Sums of squares for the gap of a 5-state chain with a matrix-product ground state

On an infinite chain with the states |0⟩, |1⟩, |2⟩, |3⟩, |4⟩, Ω has amplitudes ⋯A(s₁)A(s₂)⋯, where
A(0) = [[0,0,1], [−1,0,0], [0,−1,0]]
A(1) = [[0,1,0], [0,0,1], [−1,0,0]]
A(2) = [[1,0,0], [0,−1,0], [0,0,−1]]
A(3) = [[0,0,1], [1,0,0], [0,1,0]]
A(4) = [[0,1,0], [0,0,−1], [1,0,0]]
In H = Σhᵢ, each h projects 2 adjacent sites on the kernel of their density matrix in Ω. Bound the bulk gap Δ.

All bounds are rounded outwards (lower ones down, upper ones up). The percentage width comes from the printed bounds, as does the percentage after “at least”, which is rounded down.

The entries of A(s₁)A(s₂) give the 2-site states that occur in Ω:
(1,1): −|01⟩ + |04⟩ − |10⟩ + |13⟩ + |22⟩ − |31⟩ + |34⟩ − |40⟩ + |43⟩
(1,2): −|00⟩ + |03⟩ − |12⟩ + |21⟩ + |24⟩ − |30⟩ + |33⟩ − |42⟩
(1,3): −|02⟩ + |11⟩ − |14⟩ + |20⟩ + |23⟩ − |32⟩ + |41⟩ − |44⟩
(2,1): −|02⟩ − |11⟩ + |14⟩ + |20⟩ − |23⟩ + |32⟩ + |41⟩ − |44⟩
(2,2): −|01⟩ − |04⟩ − |10⟩ + |13⟩ + |22⟩ + |31⟩ + |34⟩ + |40⟩ − |43⟩
(2,3): −|00⟩ − |03⟩ − |12⟩ − |21⟩ + |24⟩ + |30⟩ + |33⟩ + |42⟩
(3,1): |00⟩ − |03⟩ − |12⟩ + |21⟩ − |24⟩ − |30⟩ + |33⟩ + |42⟩
(3,2): |02⟩ − |11⟩ − |14⟩ + |20⟩ − |23⟩ − |32⟩ + |41⟩ + |44⟩
(3,3): −|01⟩ + |04⟩ − |10⟩ − |13⟩ + |22⟩ + |31⟩ − |34⟩ + |40⟩ + |43⟩
They span 9 of 25 dimensions. Products of length 2 span all 3×3 matrices and 3 sites have exactly 9 zero-energy states. So on any longer stretch those differ only by their end indices, and Ω is the infinite chain's only one. The range of h, split into the parts P that it does not mix, is the orthogonal complement, spanned by these orthogonal vectors (squared norms in brackets):
P₁: φ₁ = |00⟩ + |24⟩ (2); φ₂ = |03⟩ + |42⟩ (2); φ₃ = |12⟩ + |33⟩ (2); φ₄ = |21⟩ + |30⟩ (2); φ₅ = |00⟩ + |03⟩ − |12⟩ − |21⟩ − |24⟩ + |30⟩ + |33⟩ − |42⟩ (8)
P₂: φ₆ = |01⟩ − |10⟩ (2); φ₇ = |04⟩ − |43⟩ (2); φ₈ = |13⟩ − |34⟩ (2); φ₉ = |31⟩ − |40⟩ (2); φ₁₀ = |01⟩ + |10⟩ + 2|22⟩ (6); φ₁₁ = 2|01⟩ + 3|04⟩ + 2|10⟩ + 3|13⟩ − 2|22⟩ + 3|31⟩ + 3|34⟩ + 3|40⟩ + 3|43⟩ (66)
P₃: φ₁₂ = |02⟩ − |44⟩ (2); φ₁₃ = |11⟩ − |23⟩ (2); φ₁₄ = |14⟩ − |32⟩ (2); φ₁₅ = |20⟩ − |41⟩ (2); φ₁₆ = |02⟩ + |11⟩ + |14⟩ + |20⟩ + |23⟩ + |32⟩ + |41⟩ + |44⟩ (8)

The transfer map E(X) = ΣA(s)XA(s)ᵀ is [[1,2,2], [2,1,2], [2,2,1]] on X₁₁,X₂₂,X₃₃ and [[−1,0,0], [2,1,−2], [0,0,−1]] on X₁₂,X₂₃,X₃₁ (likewise transposed). From (x + 1)⁶(x − 1)²(x − 5) = 0 its top eigenvalue is λ = 5, with left eigenvector L = diag(1, 1, 1) and right R = diag(1, 1, 1). The next in modulus is 1, so the correlation length is 0.621.

Upper bound. Superpose, with phases zˣ = e^(ikx), the states in which site x has B in place of A, where B(0) = 4e₁₂, B(1) = 3e₁₁ + 4e₂₂, B(2) = 3e₁₃, B(3) = −2e₁₂ + 4e₂₃, B(4) = −2e₁₁ in matrix units eᵢⱼ. A term of H feels only the copies with B under it, and each φ contributes:
φ | N = ⟨φ|BA + zAB⟩ | tr(N†LNR)/‖φ‖²
φ₁ | (−1−2z)e₁₁ − 4ze₂₂ | 21/2 + 2 cos k
φ₂ | 2e₁₁ + 2ze₂₂ − ze₃₃ | 9/2
φ₃ | e₁₁ − 2ze₂₂ + ze₃₃ | 3
φ₄ | (−1+3z)e₁₁ − 4e₂₂ | 13 − 3 cos k
φ₅ | (−1−z)e₁₁ + (4+4z)e₂₂ | 17/4 + (17/4) cos k
φ₆ | e₁₃ + (4−3z)e₂₁ | 13 − 12 cos k
φ₇ | (−2−4z)e₁₃ + 2ze₂₁ + 2ze₃₂ | 14 + 8 cos k
φ₈ | (1+4z)e₁₃ + 2ze₂₁ + 2ze₃₂ | 25/2 + 4 cos k
φ₉ | (−4+3z)e₂₁ | 25/2 − 12 cos k
φ₁₀ | (1+6z)e₁₃ + (−4−3z)e₂₁ − 8ze₃₂ | 21 + 6 cos k
φ₁₁ | (5+18z)e₁₃ + (4+3z)e₂₁ + 8ze₃₂ | 73/11 + (34/11) cos k
φ₁₂ | −2e₁₂ − 3ze₂₃ + 2ze₃₁ | 17/2
φ₁₃ | 6ze₁₂ + (4+4z)e₂₃ − 3ze₃₁ | 77/2 + 16 cos k
φ₁₄ | e₁₂ − 3ze₂₃ + 2ze₃₁ | 7
φ₁₅ | −e₁₂ − 3ze₃₁ | 5
φ₁₆ | 10ze₁₂ + (−4−4z)e₂₃ | 33/2 + 4 cos k
The sum 8377/44 + (895/44) cos k, over λ²tr(LR) = 75, is the energy per site: 1247/550 at k = π. Copies 0,1,2,3 sites apart overlap by 74/15, −6/5, 118/125, −6/125, and the Fourier sum of all overlaps is the squared norm per site, 47/5. So Δ ≤ 0.242. The single mode Σₓe^(ikx)(Oₓ − ⟨O⟩)Ω with O = |0⟩⟨1| and k = 0 gives 419/495. Optimizing B on 1, 2, 3 sites (36, 180, 900 parameters, 7 s) gives Δ ≤ 0.207, 0.171, 0.168 at k = π.

Lower bounds. Let εₘ be the least nonzero level of m consecutive terms with open ends. Terms more than 1 apart commute, so their products are ≥ 0, and ‖h‖ ≤ 1. Squaring the block and adding its translates, as Knabe did, then gives Δ ≥ (mεₘ − 1)/(m − 1), which no length below makes positive. More flexibly, a semidefinite program makes Σᵢⱼhᵢhⱼ/(m − |i − j|) − γΣhᵢ/m + Y⊗1 − 1⊗Y ≥ 0 on the block, where Y acts on the excited states of m − 1 terms, within each class of strings that they connect. Over all translates Y cancels and only distant products are missing, so H² ≥ γH and Δ ≥ γ.
m | largest matrix | εₘ ≥ | unknowns in Y | γ | seconds
2 | 42 | 0.0812 | 51 | fails (≈ −0.47) | 0.07
3 | 209 | 0.1081 | 2301 | 0.130 | 7

What mattered at m = 3. Each version of that inequality is limited by a worst block state (uncertified), whose products at distance 0, 1, … add up to about the best γ, in units of its energy. With Y = 0 it has 42, 53, 5% of its energy on successive terms, whereas Y forces equal shares.
version | % of its energy in the leading parts of h | products by distance | γ
Y = 0 | P₂: 66, P₁: 17, P₃: 17 | 1.000, −1.348, 0.067 | none
no products beyond distance 1 | P₂: 48, P₁: 26, P₃: 26 | 1.000, −1.116 | none
full | P₂: 49, P₁: 26, P₃: 26 (100% in all before rounding) | 1.000, −0.977, 0.108 | 0.130
The best trial state puts 26, 48, 26% of its energy in P₁, P₂, P₃ (averaged over 2 degenerate ones).

So 0.130 ≤ Δ ≤ 0.168, a width of 23% of the upper bound. The level ε₃ ≤ 0.1082, with 36, 54, 10% of its energy on successive terms (averaged over its degenerate states), lies at least 16% below Δ: the ends put it inside the bulk gap. A ring of 6 sites has gap 0.169 (uncertified), but these bounds are for the infinite chain.